A two-dimensional donor in a 135° sector with a harmonic potential: local-energy bounds

In effective atomic units, H = −½∇² − 1/r + 0.03125r² acts in the 2D continuum region r < 2, 0 < φ < 3π/4, with ψ = 0 at r = 2 and ψ = 0 on the flat part of the boundary. The wave function is regular at r = 0. Bound E, the lowest level with the angular factor sin(4φ/3), from both sides. Levels are counted within that sector.

Bounds, including intermediate ones, are rounded outwards (lower ones down, upper ones up). Gaps and shortfalls come from the printed numbers.

The term 0.03125r² is at least 0. Removing the wall at r = 2 lowers every level, to the Coulomb level n = 4/3 + 1/2 = 11/6, so E ≥ −1²/(2·(11/6)²) ≥ −0.1488. A share 0.26 of the kinetic energy holds −1/r above its level n = 11/6, −(18/121)/0.26. The other 0.74 sees the empty cavity, whose lowest level exceeds 2.284, so E ≥ 0.74·2.284 − (18/121)/0.26 ≥ 1.118. The tangent 1/r ≤ (7/18)/r² + 9/14 turns the empty cavity's Bessel order 4/3 into 1. That function's first positive zero exceeds 3.831, so E ≥ 3.831²/8 − 9/14 ≥ 1.191.

The angular factor is an eigenfunction of the angular Laplacian with eigenvalue −16/9. Put r = 2x and write the radial function as r^(4/3) f(x). On 0 < x < 1,
  Hf = [−3x f″ − 11f′ − (12 − 3x³)f]/(24x).
The boundary condition is f(1) = 0. If f > 0 inside, E lies between the extremes of the local energy e = Hf/f (Barta). For e to stay finite, f needs f′(0) = −(12/11)f(0) (the cusp) and f″(1) = −(11/3)f′(1).

For f = a₀ + a₁x + a₂x² + a₃x³ that means 12a₀ + 11a₁ = 0, a₀ + a₁ + a₂ + a₃ = 0 and 11a₁ + 28a₂ + 51a₃ = 0, so f = 253 − 276x − 81x² + 104x³ = (1 − x)(253 − 23x − 104x²). Then e = (1860 + 416x + 253x² − 23x³ − 104x⁴)/(2024 − 184x − 832x²), which is least at x = 0 and greatest at x = 1, so 465/506 ≤ E ≤ 1201/504.

Degree 4 allows:
  f = (1 − x)(44 − 4x − 37x² + 15x³) = 44 − 48x − 33x² + 52x³ − 15x⁴,
  f′ = −48 − 66x + 156x² − 60x³,
  f″ = −66 + 312x − 180x²,
  24x·Hf = 1500x − 2256x² + 708x³ + 36x⁴ − 99x⁵ + 156x⁶ − 45x⁷,
  e = (500 − 252x − 16x² − 4x³ − 37x⁴ + 15x⁵)/(352 − 32x − 296x² + 120x³).
Expand both polynomials in x^j(1 − x)^(5 − j):
j | numerator | denominator | ratio
0 | 500 | 352 | 1.420
1 | 2248 | 1728 | 1.301
2 | 3976 | 3096 | 1.284
3 | 3436 | 2560 | 1.342
4 | 1399 | 984 | 1.422
5 | 206 | 144 | 1.431
The denominators are positive, so f has no other zero and e is a weighted mean of the ratios. Rows 2 and 5 prove 1.284 ≤ E ≤ 1.431. Subdivision sharpens that to 1.320 ≤ E ≤ 1.431, with e least near x = 0.39.

Degree 6 does better:
  f = (1 − x)(209 − 19x − 163x² + 16x³ + 62x⁴ − 21x⁵) = 209 − 228x − 144x² + 179x³ + 46x⁴ − 83x⁵ + 21x⁶,
  f′ = −228 − 288x + 537x² + 184x³ − 415x⁴ + 126x⁵,
  f″ = −288 + 1074x + 552x² − 1660x³ + 630x⁴,
  24x·Hf = 6768x − 7401x² − 5201x³ + 8309x⁴ − 2712x⁵ + 285x⁶ + 138x⁷ − 249x⁸ + 63x⁹,
  e = (6768 − 633x − 5834x² + 2475x³ − 237x⁴ + 48x⁵ + 186x⁶ − 63x⁷)/(5016 − 456x − 3912x² + 384x³ + 1488x⁴ − 504x⁵).
Expand both polynomials in x^j(1 − x)^(7 − j):
j | numerator | denominator | ratio
0 | 6768 | 5016 | 1.34928
1 | 46743 | 34656 | 1.34877
2 | 132496 | 98688 | 1.34257
3 | 200690 | 149544 | 1.34201
4 | 175543 | 130344 | 1.34677
5 | 88480 | 65640 | 1.34796
6 | 23879 | 17808 | 1.34091
7 | 2710 | 2016 | 1.34425
Rows 6 and 0, rounded outwards, prove 1.34091 ≤ E ≤ 1.34929. Subdivision sharpens that to 1.34345 ≤ E ≤ 1.34929, with e least near x = 0.94.

The next level in the sector is Δ ≈ 4.48 higher. Polynomials fitted to flatten e about a numerical solution's energy, checked exactly, give:
degree | lower | upper | gap/Δ | seconds
5 | 1.318 | 1.374 | 0.013 | 0.007
7 | 1.3443 | 1.3454 | 2.5e-4 | 0.01
9 | 1.344842 | 1.344856 | 3.1e-6 | 0.02
11 | 1.34484853 | 1.34484865 | 2.7e-8 | 0.02

At E ≈ 1.345 the eigenfunction's series begins 1 − 1.09x − 0.685x² + 0.852x³ + 0.186x⁴ − 0.287x⁵, and f/209 begins 1 − 1.09x − 0.689x² + 0.856x³ + 0.220x⁴ − 0.397x⁵. The printed f of degree 6 has ⟨r⟩ ≈ 1.107, against 1.107 for the eigenfunction (both uncertified). Its bounds are 0.0013 Δ apart, while its mean energy is only 3.0e-9 Δ above E (from unrounded values). The comparison bounds fall short of the best upper bound by 0.33 Δ (free atom), 0.051 Δ (shared kinetic energy) and 0.034 Δ (inverse-square tangent).

Local-energy bounds on the same level with ∂ψ/∂r = −σψ at r = 2:
σ | lower | upper
0 | 0.0135 | 0.0136
0.5 | 0.2966 | 0.2967
5 | 1.0385 | 1.0386
∞ (ψ = 0) | 1.3448 | 1.3449